Casimir bounds for a Heisenberg magnet in a field on a graph of five sites and five bonds

Site i has spin sᵢ and spin vector Sᵢ (ħ = 1). Enclose the lowest eigenvalue E₀ of
  (a) H = 2S₁·S₂ + S₁·S₃ + S₂·S₃ + 2S₃·S₄ + 2S₄·S₅ − Σᵢ Sᵢᶻ, with all spins 1/2
  (b) H = 5S₁·S₂ + 3S₁·S₃ + 3S₂·S₃ + 4S₃·S₄ + 5S₄·S₅ − 4Σᵢ Sᵢᶻ, with all spins 1/2

Bounds are rounded outwards (lower ones down, upper ones up). Percentages come from the rounded numbers as printed.

(a) Giving each term its own lowest eigenvalue, E₀ ≥ −17/2. Larger blocks can do better, and the addition of angular momenta solves some of them.

If the spins of two groups of sites add up to p ≥ q, the scalar product of their spin vectors is at least −q(p + 1). Two groups of sites whose spins add up to p and q have, at total spin S, a scalar product of at least [S(S+1) − p(p+1) − q(q+1)]/2. When a block's field μ equals one of its allowed values of S, S(S+1)/2 − μS is least there. Allowing single bonds to take shares of the field, write H as the sum of the left sides in
  (3/2)S₁·S₂ ≥ −(3/2)·(1/2)·(3/2) = −9/8
  (1/2)[S₁·S₂ − (S₁ + S₂)ᶻ] ≥ (1/2)[(2 − 2·(3/4))/2 − 1] = −3/8
  (1/2)S₁·S₃ ≥ −(1/2)·(1/2)·(3/2) = −3/8
  (1/2)[S₁·S₃ − (S₁ + S₃)ᶻ] ≥ −3/8
  (1/2)S₂·S₃ ≥ −3/8
  (1/2)[S₂·S₃ − (S₂ + S₃)ᶻ] ≥ −3/8
  2S₃·S₄ ≥ −2·(1/2)·(3/2) = −3/2
  S₄·S₅ ≥ −(1/2)·(3/2) = −3/4
  S₄·S₅ − (S₄ + S₅)ᶻ ≥ (2 − 2·(3/4))/2 − 1 = −3/4
The shared terms add up: 3/2 + 1/2 = 2 for S₁·S₂; −1/2 − 1/2 = −1 for S₁ᶻ, S₂ᶻ, S₃ᶻ; 1/2 + 1/2 = 1 for S₁·S₃, S₂·S₃; 1 + 1 = 2 for S₄·S₅. So E₀ ≥ −6.

Allowing stars (a site with some of its neighbours), write H as the sum of the left sides in
  (6/7)[S₁·S₂ − (S₁ + S₂)ᶻ] ≥ (6/7)[(2 − 2·(3/4))/2 − 1] = −9/14
  (1/7)[S₁·S₃ − (S₁ + S₃)ᶻ] ≥ (1/7)[(2 − 2·(3/4))/2 − 1] = −3/28
  (1/7)[S₂·S₃ − (S₂ + S₃)ᶻ] ≥ −3/28
  (2/7)[S₄·S₅ − (S₄ + S₅)ᶻ] ≥ (2/7)[(2 − 2·(3/4))/2 − 1] = −3/14
  (4/7)S₁·(S₂ + S₃) ≥ −(4/7)·(1/2)·2 = −4/7
  (4/7)S₂·(S₁ + S₃) ≥ −4/7
  (2/7)S₃·(S₁ + S₂ + S₄) ≥ −(2/7)·(1/2)·(5/2) = −5/14
  (26/21)S₄·(S₃ + S₅) ≥ −(26/21)·(1/2)·2 = −26/21
  (10/21)[S₄·(S₃ + S₅) − (3/2)(S₃ + S₄ + S₅)ᶻ] ≥ (10/21)[(15/4 − 3/4 − 2)/2 − 9/4] = −5/6
Here 6/7 + 4/7 + 4/7 = 2 for S₁·S₂; −6/7 − 1/7 = −1 for S₁ᶻ, S₂ᶻ; 1/7 + 4/7 + 2/7 = 1 for S₁·S₃, S₂·S₃; −1/7 − 1/7 − (10/21)·(3/2) = −1 for S₃ᶻ; 2/7 + 26/21 + 10/21 = 2 for S₄·S₅, S₃·S₄; −2/7 − (10/21)·(3/2) = −1 for S₄ᶻ, S₅ᶻ. So E₀ ≥ −65/14 ≥ −4.6429.

Over all pairs of a group with total spin S, Σ Sᵢ·Sⱼ = [S(S+1) − Σ sᵢ(sᵢ+1)]/2. Allowing fully connected groups, write H as the sum of the left sides in
  S₁·S₂ − (S₁ + S₂)ᶻ ≥ −3/4
  (4/3)S₄·(S₃ + S₅) ≥ −(4/3)·(1/2)·2 = −4/3
  (2/3)[S₄·(S₃ + S₅) − (3/2)(S₃ + S₄ + S₅)ᶻ] ≥ (2/3)[(15/4 − 3/4 − 2)/2 − 9/4] = −7/6
  S₁·S₂ + S₁·S₃ + S₂·S₃ ≥ (3/4 − 3·(3/4))/2 = −3/4
Here 1 + 1 = 2 for S₁·S₂; 4/3 + 2/3 = 2 for S₃·S₄, S₄·S₅; −(2/3)·(3/2) = −1 for S₄ᶻ, S₃ᶻ, S₅ᶻ. So E₀ ≥ −4.

For an upper bound, take the state with
  S₃ + S₅ (spin 1) and S₄ coupled to spin 1/2 up, with scalar product −1 and ⟨S₃ᶻ⟩ = ⟨S₅ᶻ⟩ = 1/3, ⟨S₄ᶻ⟩ = −1/6
  the singlet S₁·S₂ = −3/4
In a group of sites at its largest spin p, Sᵢ acts as sᵢ/p times the group's spin, and an inner bond gives sᵢsⱼ. The moments follow from a rule: if spins p and q are coupled to total spin S with Sᶻ = S, the first has the mean z component [S(S+1) + p(p+1) − q(q+1)]/(2S + 2). A bond between separate factors of the state gives ⟨Sᵢᶻ⟩⟨Sⱼᶻ⟩. This gives ⟨H⟩ = 2·(−3/4) + 2·(−1/2) + 2·(−1/2) − 1/2 = −4. The bounds meet, so E₀ = −4.

(b) Term by term, E₀ ≥ −25.

Allowing single bonds to take shares of the field, write H as the sum of the left sides in
  3S₁·S₂ ≥ −3·(1/2)·(3/2) = −9/4
  2[S₁·S₂ − (S₁ + S₂)ᶻ] ≥ 2[(2 − 2·(3/4))/2 − 1] = −3/2
  S₁·S₃ ≥ −3/4
  2[S₁·S₃ − (S₁ + S₃)ᶻ] ≥ −3/2
  S₂·S₃ ≥ −3/4
  2[S₂·S₃ − (S₂ + S₃)ᶻ] ≥ −3/2
  4S₃·S₄ ≥ −4·(1/2)·(3/2) = −3
  S₄·S₅ ≥ −3/4
  4[S₄·S₅ − (S₄ + S₅)ᶻ] ≥ 4[(2 − 2·(3/4))/2 − 1] = −3
Here 3 + 2 = 5 for S₁·S₂; −2 − 2 = −4 for S₁ᶻ, S₂ᶻ, S₃ᶻ; 1 + 2 = 3 for S₁·S₃, S₂·S₃; 1 + 4 = 5 for S₄·S₅. So E₀ ≥ −15.

Allowing stars, write H as the sum of the left sides in
  3[S₁·S₂ − (S₁ + S₂)ᶻ] ≥ 3[(2 − 2·(3/4))/2 − 1] = −9/4
  S₁·S₃ − (S₁ + S₃)ᶻ ≥ −3/4
  S₂·S₃ − (S₂ + S₃)ᶻ ≥ −3/4
  2[S₄·S₅ − (S₄ + S₅)ᶻ] ≥ −3/2
  S₁·(S₂ + S₃) ≥ −(1/2)·2 = −1
  S₂·(S₁ + S₃) ≥ −1
  S₃·(S₁ + S₂ + S₄) ≥ −(1/2)·(5/2) = −5/4
  (5/3)S₄·(S₃ + S₅) ≥ −(5/3)·(1/2)·2 = −5/3
  (4/3)[S₄·(S₃ + S₅) − (3/2)(S₃ + S₄ + S₅)ᶻ] ≥ (4/3)[(15/4 − 3/4 − 2)/2 − 9/4] = −7/3
Here 3 + 1 + 1 = 5 for S₁·S₂; −3 − 1 = −4 for S₁ᶻ, S₂ᶻ; 1 + 1 + 1 = 3 for S₁·S₃, S₂·S₃; −1 − 1 − (4/3)·(3/2) = −4 for S₃ᶻ; 2 + 5/3 + 4/3 = 5 for S₄·S₅; −2 − (4/3)·(3/2) = −4 for S₄ᶻ, S₅ᶻ; 1 + 5/3 + 4/3 = 4 for S₃·S₄. So E₀ ≥ −25/2 = −12.5.

Allowing fully connected groups, write H as the sum of the left sides in
  (5/2)[S₁·S₂ − (S₁ + S₂)ᶻ] ≥ (5/2)[(2 − 2·(3/4))/2 − 1] = −15/8
  (3/2)[S₄·S₅ − (S₄ + S₅)ᶻ] ≥ (3/2)[(2 − 2·(3/4))/2 − 1] = −9/8
  (1/2)S₃·(S₁ + S₂ + S₄) ≥ −(1/2)·(1/2)·(5/2) = −5/8
  (11/6)S₄·(S₃ + S₅) ≥ −(11/6)·(1/2)·2 = −11/6
  (5/3)[S₄·(S₃ + S₅) − (3/2)(S₃ + S₄ + S₅)ᶻ] ≥ (5/3)[(15/4 − 3/4 − 2)/2 − 9/4] = −35/12
  (3/2)[S₁·S₂ + S₁·S₃ + S₂·S₃] ≥ (3/2)(3/4 − 3·(3/4))/2 = −9/8
  S₁·S₂ + S₁·S₃ + S₂·S₃ − (3/2)(S₁ + S₂ + S₃)ᶻ ≥ (15/4 − 3·(3/4))/2 − 9/4 = −3/2
Here 5/2 + 3/2 + 1 = 5 for S₁·S₂; −5/2 − 1·(3/2) = −4 for S₁ᶻ, S₂ᶻ; 3/2 + 11/6 + 5/3 = 5 for S₄·S₅; −3/2 − (5/3)·(3/2) = −4 for S₄ᶻ, S₅ᶻ; 1/2 + 3/2 + 1 = 3 for S₁·S₃, S₂·S₃; 1/2 + 11/6 + 5/3 = 4 for S₃·S₄; −(5/3)·(3/2) − 1·(3/2) = −4 for S₃ᶻ. So E₀ ≥ −11.

For an upper bound, take the state with
  S₃ + S₅ (spin 1) and S₄ coupled to spin 1/2 up, with scalar product −1 and ⟨S₃ᶻ⟩ = ⟨S₅ᶻ⟩ = 1/3, ⟨S₄ᶻ⟩ = −1/6
  the singlet S₁·S₂ = −3/4
This gives ⟨H⟩ = 5·(−3/4) + 4·(−1/2) + 5·(−1/2) − 4·(1/2) = −41/4 = −10.25.

Hence −11 ≤ E₀ ≤ −10.25, a gap of 7.3% of the trial energy's depth below the spectrum's mean (at 0). Numerically (uncertified) E₀ ≈ −10.2913, so the lower bound has 94% of the slack.